Two proposed lower bounds for Gd⁴⁰⁺

In atomic units and in the continuum, 24 electrons around a fixed charge 64 have H = Σ (pᵢ²/2 − 64/rᵢ) + Σ 1/rᵢⱼ, with 276 pairs. E is the lowest energy.
Test these claims.
(a) 1/rᵢⱼ ≥ 1/(rᵢ + rⱼ) ≥ (1/rᵢ + 1/rⱼ)/4 reduces the nuclear charge by 23/4, and filling shells gives E ≥ −58.25²·(2 + 8/4 + 14/9)/2.
(b) The shells hold 2, 8, 14. Drop the repulsion within each shell, and let the lower shells screen the nucleus: E ≥ −2·64²/2 − 8·62²/8 − 14·54²/18.

Final and intermediate bounds are rounded outwards (lower ones down, upper ones up) unless marked otherwise. The gap comes from the printed bounds.

1. A trial state. For this bound, take the filling 1s² 2p⁶ 2s² 3d¹⁰ 3s² 3p², which needn't be the atom's own. Average over determinants and drop exchange. By Newton's theorem each pair repels by at most ⟨1/r⟩ of its later member, so each subshell sees a point charge Z* and can be hydrogenic. Within a nodeless one there is a further factor 1 − C(4n, 2n)/16ⁿ, at most 5/8 for 1s, 0.73 for 2p and 0.78 for 3d. Some combination of hydrogenic 2p and 3p is orthogonal to the 2p already chosen, and serves as 3p with energy at most −Z*²/18; likewise for 2s and 3s.
1s²: Z* = 64 − 5/16 = 63.6875, energy −2·63.6875²/2 ≤ −4056
2p⁶: Z* = 64 − 2 − 2.5·0.73 = 60.175, energy −6·60.175²/8 ≤ −2715
2s²: Z* = 64 − 8 − 0.5 = 55.5, energy −2·55.5²/8 ≤ −770
3d¹⁰: Z* = 64 − 10 − 4.5·0.78 = 50.49, energy −10·50.49²/18 ≤ −1416
3s²: Z* = 64 − 20 − 0.5 = 43.5, energy −2·43.5²/18 ≤ −210
3p²: Z* = 64 − 22 − 0.5 = 41.5, energy −2·41.5²/18 ≤ −191
The sum gives E ≤ −9358.

2. A bound that holds. Without repulsion the levels −2048/n² fill as 2, 8, 14, so E ≥ −2048·(2 + 8/4 + 14/9) = −102400/9 ≥ −11378.

3. The claims.
(a) comes to about −9425, which the bounds here don't decide, though a numerical estimate of E, −9655 (uncertified), is below it. The argument fails. The second inequality is reversed: at the radii 1/64 and 9/64 its sides are 6.40 and 17.8.
(b) comes to −10208, which the bounds here don't decide. The argument fails. A point charge at the nucleus can repel more than the electron that it stands for: 1/r₁₂ ≥ 1/r₂ fails whenever electron 1 is on the far side.

Result: −11378 ≤ E ≤ −9358. The gap is 21.6% of the trial state's total binding, 9358.